Casimir inequalities for the spin-(½, 1, 1) Heisenberg distorted diamond chain

Each cell n ∈ ℤ has spins aₙ, bₙ and cₙ of lengths ½, 1 and 1 (ħ = 1), and

H = Σₙ [4 (aₙ·bₙ + cₙ·aₙ₊₁) − 2 bₙ·cₙ + 3 (aₙ·cₙ + bₙ·aₙ₊₁)].

Bound the ground-state energy per cell, e, in exact rationals by adding angular momenta.

Bounds and percentage ranges are rounded outwards (lower ends down, upper ends up), but a fraction's decimal after ≈ is rounded to the nearest. The gap and percentages come from the printed bounds.

Averaged over n, let x = ⟨aₙ·bₙ + cₙ·aₙ₊₁⟩/2, y = ⟨bₙ·cₙ⟩ and z = ⟨aₙ·cₙ + bₙ·aₙ₊₁⟩/2, so that e = 8x − 2y + 6z. A block here is two groups of spins, with one coupling inside each and one between them. The pairs in a group of total length A add up to [A(A + 1) − Σs(s + 1)]/2, and groups of lengths A ≥ B have a scalar product in [−B(A + 1), AB]. A block's lowest level, averaged over its images under the lattice's symmetries, is a linear inequality on the means, and a linear program combines these.

Single bonds give x ≥ −1, y ≤ 1 and z ≥ −1, so e ≥ −8 − 2 − 6 = −16.

Blocks of three spins:
- a₂·(c₁ + b₂) ≥ −½×(2 + 1), so x ≥ −3/4 (the last optimum had −1).
- a₂·(b₁ + c₂) ≥ −½×(2 + 1), so z ≥ −3/4 (was −1).
Then e = 8x − 2y + 6z ≥ −6 − 2 − 9/2 = −25/2 = −12.5. An optimal point is x = −3/4, y = 1, z = −3/4.

Blocks of four spins:
- a₂·(b₁ + c₁ + b₂) ≥ −½×(3 + 1), so 2x + z ≥ −2 (was −9/4).
- a₂·(b₁ + c₁ + c₂) ≥ −½×(3 + 1), so x + 2z ≥ −2 (was −9/4).
Then e = (10/3)(2x + z) + (4/3)(x + 2z) − 2y ≥ −20/3 − 8/3 − 2 = −34/3 ≈ −11.3333. An optimal point is x = −2/3, y = 1, z = −2/3.

Blocks of five spins:
- a₂·(b₁ + c₁ + b₂ + c₂) ≥ −½×(4 + 1), so x + z ≥ −5/4 (was −4/3).
Then e = 4(x + z) + 2(2x + z) − 2y ≥ −5 − 4 − 2 = −11. An optimal point is x = −3/4, y = 1, z = −1/2. Such blocks of six gain nothing in x, y and z alone.

All two-group blocks of up to six among seven consecutive spins (ordered a₁, b₁, c₁, a₂, …), with 12 unknowns, stay at −11.

From above, take products of blocks in which two groups at full length are coupled to their least total spin. The projection theorem gives the moments, and a bond between blocks has their product. Periods of 1, 2 and 3 cells were searched.
- Single spins, repeated every cell: point a₁ up and b₁, c₁ down. Then x = −1/2, y = 1 and z = −1/2, so e ≤ −9.
- Pairs: nothing lower was found.
- Up to five spins, repeated every two cells: couple b₁ + c₁ + b₂ + c₂ (spin 4) with a₂ to total spin 7/2, pointing down, so that, for example, ⟨b₁·a₂⟩ = −5/8, ⟨bᶻ₁⟩ = −35/36 and ⟨aᶻ₂⟩ = 7/18; point a₁ up. Then x = (−2×35/72 − 2×5/8)/4 = −5/9, y = 1 and z = (−2×35/72 − 2×5/8)/4 = −5/9, so e ≤ −88/9 ≈ −9.7778.

Numerically, locally translation-invariant density matrices on 8 spins certify e ≥ −10.720 (0.7 s for the best cluster tried), and a matrix-product state of bond dimension 32 certifies e ≤ −10.693 (0.6 s). The gap between the rational bounds −11 and −88/9 is 1.22, about 11% of |e| ≈ 10.693. By the numerical bounds, the rational lower bound's own error is 22 to 26% of that gap.

The matrix-product state has x = −0.6497, y = 0.9967 and z = −0.5836 (uncertified). Its excess over −11 is the sum of each inequality's slack times its multiplier:

inequality | slack | multiplier | product
x + z ≥ −5/4 | 0.0167 | 4 | 0.0668
2x + z ≥ −2 | 0.1170 | 2 | 0.2340
y ≤ 1 | 0.0033 | 2 | 0.0066

These products, from the rounded means, add up to 0.3074.

With coupling J on the z bonds, e = 8x − 2y + 2Jz. The inequalities above give:

J | optimal x, y, z | e ≥
0 to 4 | −3/4, 1, −1/2 | −8 − J
4 to 16 | −1/2, 1, −3/4 | −6 − (3/2)J